Overlapping pair projectors on a tree of eight sites

Each site has d states, and Pᵢⱼ projects two sites on the pair state (i,j) = Σₖ|kk⟩/√d. Enclose the lowest eigenvalue E₀ of
  (a) H = −P₁₂ − P₂₃ − 2P₂₄ − 2P₄₅ − 2P₅₆ − 2P₆₇ − P₇₈, with d = 3
  (b) H = −P₁₂ − P₂₃ − 2P₂₄ − 2P₄₅ − P₅₆ − 4P₆₇ − P₇₈, with d = 3
  (c) H = −4P₁₂ − 2P₂₃ − P₂₄ − 2P₄₅ − 4P₅₆ − 2P₆₇ − 2P₇₈, with d = 3

Bounds, including intermediate ones, are rounded outwards (lower ones down, upper ones up). Percentages come from the rounded numbers as printed.

(a) Giving each term its own lowest eigenvalue, E₀ ≥ −11. Two projectors that share a site obey PP′P = P/d², so their ranges overlap by 1/d. Divide each bond's coupling into weights w for its two ends. Around one site, Σ wP is then at most the top eigenvalue of the Gram matrix with diagonal w and other entries √(ww′)/d. That matrix is diagonal plus rank one, so a number λ, no less than any w, is at least that eigenvalue if Σ w/(dλ − (d − 1)w) ≤ 1. Split −H into the left sides of
  P₁₂ + P₂₃ + P₂₄ ≤ 5/3, as 1/3 + 1/3 + 1/3 = 1
  P₂₄ + P₄₅ ≤ 4/3, as 1/2 + 1/2 = 1
  P₄₅ + P₅₆ ≤ 4/3, as 1/2 + 1/2 = 1
  P₅₆ + P₆₇ ≤ 4/3, as 1/2 + 1/2 = 1
  P₆₇ + P₇₈ ≤ 4/3, as 1/2 + 1/2 = 1
So E₀ ≥ −7.

For an upper bound, take 2a + b + c with a = (1,2)(3,8)(4,5)(6,7), b = (1,5)(2,4)(3,8)(6,7), c = (1,8)(2,3)(4,5)(6,7). Two such products, drawn together, form loops, and overlap by d^(loops − pairs). Pᵢⱼ multiplies that by 1 if i and j are an odd number of steps apart on a loop, by 1/d if an even number, and by 1/d² if on different loops. So
  ⟨a|H|a⟩ = −(5 + 6/9) = −17/3
  ⟨a|b⟩ = 1/3, ⟨a|H|b⟩ = −(1/3)(7 + 4/9) = −67/27
  ⟨a|c⟩ = 1/3, ⟨a|H|c⟩ = −(1/3)(6 + 5/9) = −59/27
  ⟨b|H|b⟩ = −(4 + 7/9) = −43/9
  ⟨b|c⟩ = 1/9, ⟨b|H|c⟩ = −(1/9)(8 + 3/9) = −25/27
  ⟨c|H|c⟩ = −(5 + 6/9) = −17/3
and ⟨H⟩ = [4·(−17/3) + 4·(−67/27) + 4·(−59/27) − 43/9 + 2·(−25/27) − 17/3]/[4 + 4·(1/3) + 4·(1/3) + 1 + 2·(1/9) + 1] = −181/30 ≤ −6.0333.

Hence −7 ≤ E₀ ≤ −6.0333, a gap of 20% of the trial energy's depth below the spectrum's mean (at −11/9). Numerically (uncertified) E₀ ≈ −6.4612, so the lower bound has 56% of the slack.

(b) Term by term, E₀ ≥ −12. Split −H into the left sides of
  P₁₂ + P₂₃ + (1/2)P₂₄ ≤ 1.46, as 1/2.38 + 1/2.38 + 0.5/3.38 ≤ 0.9883
  (3/2)P₂₄ + 2P₄₅ ≤ 2.38, as 1.5/4.14 + 2/3.14 ≤ 0.9993
  P₅₆ + 2P₆₇ ≤ 2.19, as 1/4.57 + 2/2.57 ≤ 0.9971
  2P₆₇ + P₇₈ ≤ 2.19, as 2/2.57 + 1/4.57 ≤ 0.9971
So E₀ ≥ −8.22.

For an upper bound, take 2a + b + c with a = (1,2)(3,8)(4,5)(6,7), b = (1,5)(2,4)(3,8)(6,7), c = (1,8)(2,3)(4,5)(6,7). So
  ⟨a|H|a⟩ = −(7 + 5/9) = −68/9
  ⟨a|b⟩ = 1/3, ⟨a|H|b⟩ = −(1/3)(9 + 3/9) = −28/9
  ⟨a|c⟩ = 1/3, ⟨a|H|c⟩ = −(1/3)(8 + 4/9) = −76/27
  ⟨b|H|b⟩ = −(6 + 6/9) = −20/3
  ⟨b|c⟩ = 1/9, ⟨b|H|c⟩ = −(1/9)(10 + 2/9) = −92/81
  ⟨c|H|c⟩ = −(7 + 5/9) = −68/9
and ⟨H⟩ = [4·(−68/9) + 4·(−28/9) + 4·(−76/27) − 20/3 + 2·(−92/81) − 68/9]/[4 + 4·(1/3) + 4·(1/3) + 1 + 2·(1/9) + 1] = −713/90 ≤ −7.9222.

Hence −8.22 ≤ E₀ ≤ −7.9222, a gap of 4.5% of the trial energy's depth below the spectrum's mean (at −4/3). Numerically E₀ ≈ −8.0431, so the lower bound has 59% of the slack.

(c) Term by term, E₀ ≥ −17. Split −H into the left sides of
  4P₁₂ + 2P₂₃ + P₂₄ ≤ 4.56, as 4/5.68 + 2/9.68 + 1/11.68 ≤ 0.9965
  2P₄₅ + 3P₅₆ ≤ 3.46, as 2/6.38 + 3/4.38 ≤ 0.9985
  P₅₆ + (1/2)P₆₇ ≤ 1.1, as 1/1.3 + 0.5/2.3 ≤ 0.9867
  (3/2)P₆₇ + 2P₇₈ ≤ 2.38, as 1.5/4.14 + 2/3.14 ≤ 0.9993
So E₀ ≥ −23/2 = −11.5.

For an upper bound, take 3a + b + c with a = (1,2)(3,4)(5,6)(7,8), b = (1,4)(2,3)(5,6)(7,8), c = (1,2)(3,6)(4,5)(7,8). So
  ⟨a|H|a⟩ = −(10 + 7/9) = −97/9
  ⟨a|b⟩ = 1/3, ⟨a|H|b⟩ = −(1/3)(12 + 1/3 + 4/9) = −115/27
  ⟨a|c⟩ = 1/3, ⟨a|H|c⟩ = −(1/3)(12 + 5/9) = −113/27
  ⟨b|H|b⟩ = −(8 + 9/9) = −9
  ⟨b|c⟩ = 1/9, ⟨b|H|c⟩ = −(1/9)(14 + 1/3 + 2/9) = −131/81
  ⟨c|H|c⟩ = −(8 + 9/9) = −9
and ⟨H⟩ = [9·(−97/9) + 6·(−115/27) + 6·(−113/27) − 9 + 2·(−131/81) − 9]/[9 + 6·(1/3) + 6·(1/3) + 1 + 2·(1/9) + 1] ≤ −11.0957.

Hence −11.5 ≤ E₀ ≤ −11.0957, a gap of 4.4% of the trial energy's depth below the spectrum's mean (at −17/9). Numerically E₀ ≈ −11.2498, so the lower bound has 62% of the slack.